CN¹²⁺ at a bond length of 1, 5fσ state: a lower bound for an excited state, by cutting at its nodes

An electron moves around two fixed nuclei on the z axis: A, of charge 7, at z = −0.5, and B, of charge 6, at z = 0.5. Its distances are a from A and b from B. In atomic units, without the constant Coulomb energy between A and B,
  H = −∇²/2 + V, with V = −7/a − 6/b.
Use the prolate spheroidal coordinates λ = a + b and μ = a − b, and let p = λ² − μ², so that λ ≥ 1, −1 ≤ μ ≤ 1 and V = 2μ/p − 26λ/p. The eigenfunctions with angular momentum 0 about the axis can be taken to be a function of λ times a function of μ. E is the energy of the one with one node in λ and three nodes in μ, named here by its united-atom limit. Numerically, E ≈ −3.93566 (computed). The task is to prove E ≥ −3.94 without a basis set.

On functions of λ and μ, 0.5p(H + 3.94) acts as the sum of
  L = −(λ² − 1)∂²/∂λ² − 2λ∂/∂λ + 1.97λ² − 13λ and
  M = −(1 − μ²)∂²/∂μ² + 2μ∂/∂μ + μ − 1.97μ².
Let F be L's eigenvalue with one node, and G be M's with three nodes. If −3.94 is replaced by a higher energy, F + G falls, because p > 0, and it vanishes at E. So the claim is that F + G ≥ 0. Numerically F ≈ −11.0023 and G ≈ 11.0158, so the two lower bounds can afford to lose 0.0135 between them.

To bound an eigenvalue with n nodes, cut the range at any n points. Vanishing there is n conditions, so by the min–max principle the eigenvalue is at least the lowest of the pieces' own lowest eigenvalues, for functions that vanish at the cuts. Nothing is lost if the cuts are at the true nodes. By Barta's inequality, a piece's lowest eigenvalue is at least the infimum of w = Lφ/φ, or Mφ/φ, for any smooth φ that is positive inside it. Take φ to be exp(−S) times a factor that vanishes at the cuts, with separate coefficients in S on each piece. Each round works on one variable, and first tries moving its cuts, if any are free to move. If there are none, or that wins back too little of the loss, it adds a term instead. The terms to try are drawn at random from a short list, with some constants sized from the computed mean of λ on its outermost piece. They are judged by the total over the pieces, since moving the cuts can share out a gain. Optimized values are only computed. The losses come from the printed numbers, as does the final percentage, which is rounded up.

A hydrogen-like 5f orbital with this energy has its radial node at r ≈ 1.42. At that distance from the axis in the midplane, λ = √(1 + 4r²), so first cut at λ = 3.
On 1 ≤ λ ≤ 3, with φ = (3 − λ) exp(−αλ),
  w = −α²(λ² − 1) + (2α − 13)λ + 1.97λ² − 2α(λ² − 1)/(3 − λ) + 2λ/(3 − λ).
The best choice is α ≈ −0.127, for which inf w ≈ −14.1.
On λ ≥ 3, with φ = (λ − 3) exp(−αλ),
  w = −α²(λ² − 1) + (2α − 13)λ + 1.97λ² + 2α(λ² − 1)/(λ − 3) − 2λ/(λ − 3).
The best choice is α ≈ 0.816, for which inf w ≈ −9.2.

First cut μ at the nodes of the united atom's spherical harmonic, μ = −0.77, 0 and 0.77.
On −1 ≤ μ ≤ −0.77, with φ = (−0.77 − μ) exp(−αμ),
  w = −α²(1 − μ²) + (1 − 2α)μ − 1.97μ² − 2α(1 − μ²)/(−0.77 − μ) − 2μ/(−0.77 − μ).
The best choice is α ≈ 1.65, for which inf w ≈ 8.90.
On −0.77 ≤ μ ≤ 0, with φ = −μ(0.77 + μ) exp(−αμ),
  w = −α²(1 − μ²) + (1 − 2α)μ − 1.97μ² + (−2 + 1.54μ + 6μ²)/(μ(0.77 + μ)) − 2α(1 − μ²)(−0.77 − 2μ)/(μ(0.77 + μ)).
The best choice is α ≈ 0.872, for which inf w ≈ 10.83.
On 0 ≤ μ ≤ 0.77, with φ = μ(0.77 − μ) exp(−αμ),
  w = −α²(1 − μ²) + (1 − 2α)μ − 1.97μ² − (−2 − 1.54μ + 6μ²)/(μ(0.77 − μ)) + 2α(1 − μ²)(0.77 − 2μ)/(μ(0.77 − μ)).
The best choice is α ≈ −0.800, for which inf w ≈ 11.65.
On 0.77 ≤ μ ≤ 1, with φ = (μ − 0.77) exp(−αμ),
  w = −α²(1 − μ²) + (1 − 2α)μ − 1.97μ² + 2α(1 − μ²)/(μ − 0.77) + 2μ/(μ − 0.77).
The best choice is α ≈ −1.60, for which inf w ≈ 10.78.

Round 1. The bounds lose 3.1 on F and 2.1 on G, so work on F. The lowest piece is 1 ≤ λ ≤ 3. A piece's level rises as it shrinks, so adjust the cut numerically, towards equal bounds. Rounded, the new cut is at λ = 2.6, and inf w on the pieces is −12.60 and −12.37.

Round 2. The bounds lose 1.6 on F and 2.1 on G, so work on G. The lowest piece is −1 ≤ μ ≤ −0.77. A piece's level rises as it shrinks, so adjust the cuts numerically, towards equal bounds. Rounded, the new cuts are at μ = −0.8, −0.042 and 0.769, and inf w on the pieces is 10.73, 10.71, 10.71 and 10.72.

Round 3. The bounds lose 1.6 on F and 0.31 on G, so work on F. An attempt to move the cut gains little. The piece whose bound is furthest below its own computed level is λ ≥ 2.6, where the best S is about 0.82λ, for which w is 28.6, −6.2, −12.1, −5.7 and 48.0 at λ = 2.7, 3.1, 4, 6.3 and 10.7. Try another term in S:
  term | inf w on each piece
  1/λ | −11.58, −10.68
  λ³ | −11.97, −12.37
  λ² | −11.80, −12.37
  ln(5 + λ) | −11.68, −11.29
  ln(λ) | −11.36, −10.09
On the unbounded piece, λ² or λ³ would send w to −∞, so neither is ever used there, and the last entry in such a row is just the old bound.
Keep ln(λ), which has the highest total, so that S = αλ + β ln(λ).

Round 4. The bounds lose 0.36 on F and 0.31 on G, so work on F. The lowest piece is 1 ≤ λ ≤ 2.6. A piece's level rises as it shrinks, so adjust the cut numerically, towards equal bounds. Rounded, the new cut is at λ = 2.495, and inf w on the pieces is −11.048 and −11.043.

Round 5. The bounds lose 0.046 on F and 0.31 on G, so work on G. An attempt to move the cuts gains little. The piece whose bound is furthest below its own computed level is −0.042 ≤ μ ≤ 0.769, where the best S is about −0.74μ, for which w is 28.06, 11.64, 10.72, 10.92 and 11.93 at μ = 0, 0.18, 0.36, 0.54 and 0.7. Try another term in S:
  term | inf w on each piece
  μ² | 10.863, 10.945, 10.977, 10.849
  1/(2 + μ) | 10.849, 10.849, 11.082, 10.855
  1/(2 − μ) | 10.868, 11.029, 10.868, 10.835
  ln(2 + μ) | 10.854, 10.876, 11.043, 10.853
Keep 1/(2 + μ), which has the highest total, so that S = αμ + β/(2 + μ).

Round 6. The bounds lose 0.046 on F and 0.17 on G, so work on G. The lowest piece is −0.8 ≤ μ ≤ −0.042. A piece's level rises as it shrinks, so adjust the cuts numerically, towards equal bounds. Rounded, the new cuts are at μ = −0.801, −0.046 and 0.77, and inf w on the pieces is 10.921, 10.905, 10.908 and 10.909.

Round 7. The bounds lose 0.046 on F and 0.11 on G, so work on G. An attempt to move the cuts gains little. The piece whose bound is furthest below its own computed level is −0.801 ≤ μ ≤ −0.046, where the best S is about 1.175μ + 0.38/(2 + μ), for which w is 11.25, 11.10, 10.91, 11.31 and 16.95 at μ = −0.76, −0.6, −0.42, −0.26 and −0.11. Try another term in S:
  term | inf w on each piece
  μ³ | 10.944, 10.938, 10.999, 10.915
  ln(1 + μ²) | 10.944, 11.127, 10.984, 10.916
  ln(2 − μ) | 10.945, 11.121, 10.996, 10.915
  μ⁴ | 10.941, 11.116, 10.989, 10.915
  1/(2 − μ) | 10.945, 11.128, 10.993, 10.915
Keep 1/(2 − μ), which has the highest total, so that S = αμ + β/(2 + μ) + γ/(2 − μ).

Round 8. The bounds lose 0.046 on F and 0.10 on G, so work on G. The lowest piece is 0.77 ≤ μ ≤ 1. A piece's level rises as it shrinks, so adjust the cuts numerically, towards equal bounds. Rounded, the new cuts are at μ = −0.80182, −0.04291 and 0.77164, and inf w on the pieces is 11.0045, 11.0045, 11.0044 and 11.0043.

Round 9. The bounds lose 0.046 on F and 0.012 on G, so work on F. An attempt to move the cut gains little. The piece whose bound is furthest below its own computed level is λ ≥ 2.495, where the best S is about 1.34204λ − 2.157 ln(λ), for which w is −10.796, −10.861, −11.005, −10.702 and −5.860 at λ = 2.6, 3, 3.9, 6.2 and 10.6. Try another term in S:
  term | inf w on each piece
  1/λ | −11.0246, −10.9570
  1/(5 + λ) | −11.0217, −10.9551
  1/(1 + λ) | −11.0284, −10.9823
  ln(1 + λ) | −11.0223, −10.9546
  ln(5 + λ) | −11.0231, −10.9890
Keep 1/(5 + λ), which has the highest total, so that S = αλ + β ln(λ) + γ/(5 + λ).

Round 10. The bounds lose 0.019 on F and 0.012 on G, so work on F. The lowest piece is 1 ≤ λ ≤ 2.495. A piece's level rises as it shrinks, so adjust the cut numerically, towards equal bounds. Rounded, the new cut is at λ = 2.489, and inf w on the pieces is −11.0029 and −11.0029.

Round 11. The bounds lose 0.0006 on F and 0.012 on G, so work on G. An attempt to move the cuts gains little. The piece whose bound is furthest below its own computed level is −0.04291 ≤ μ ≤ 0.77164, where the best S is about 0.13536μ + 4.5/(2 + μ) − 0.38/(2 − μ), for which w is 12.513, 11.007, 11.019, 11.005 and 11.166 at μ = 0, 0.18, 0.36, 0.54 and 0.71. Try another term in S:
  term | inf w on each piece
  μ² | 11.0052, 11.0174, 11.0213, 11.0051
  ln(2 − μ) | 11.0052, 11.0186, 11.0188, 11.0050
  μ⁶ | 11.0046, 11.0149, 11.0168, 11.0045
  μ⁴ | 11.0052, 11.0142, 11.0221, 11.0050
  ln(1 + μ²) | 11.0052, 11.0059, 11.0154, 11.0051
Keep μ², which has the highest total, so that S = αμ + β/(2 + μ) + γ/(2 − μ) + δμ².

The bounds are now about −11.0029 and 11.0051, whose sum is safely positive. So it is enough to prove F ≥ −11.004 and G ≥ 11.004. On each piece, try subsets of the terms, and keep the fewest that leave room for rounding. Round their coefficients one at a time, optimizing the rest again. With these rounded coefficients, each piece's inequality is one for a polynomial on an interval, and is proved by Bernstein subdivision:
  1 ≤ λ ≤ 2.489: φ = (2.489 − λ) exp(−S) with S = 1.3878λ − 1.685 ln(λ) + 13/(5 + λ) gives w ≥ −11.004
  λ ≥ 2.489: φ = (λ − 2.489) exp(−S) with S = 1.3709λ − 1.758 ln(λ) + 10.4/(5 + λ) gives w ≥ −11.004
  −1 ≤ μ ≤ −0.80182: φ = (−0.80182 − μ) exp(−S) with S = −4.347μ + 40.4/(2 − μ) − 0.9μ² gives w ≥ 11.004
  −0.80182 ≤ μ ≤ −0.04291: φ = (0.80182 + μ)(−0.04291 − μ) exp(−S) with S = −0.192μ + 6.3/(2 − μ) − 0.2μ² gives w ≥ 11.004
  −0.04291 ≤ μ ≤ 0.77164: φ = (0.77164 − μ)(0.04291 + μ) exp(−S) with S = 0.408μ + 6/(2 + μ) − 0.2μ² gives w ≥ 11.004
  0.77164 ≤ μ ≤ 1: φ = (μ − 0.77164) exp(−S) with S = 3.38μ + 32.3/(2 + μ) − 0.7μ² gives w ≥ 11.004
Hence F + G ≥ 0, and E ≥ −3.94, which is within 0.12% of the computed E.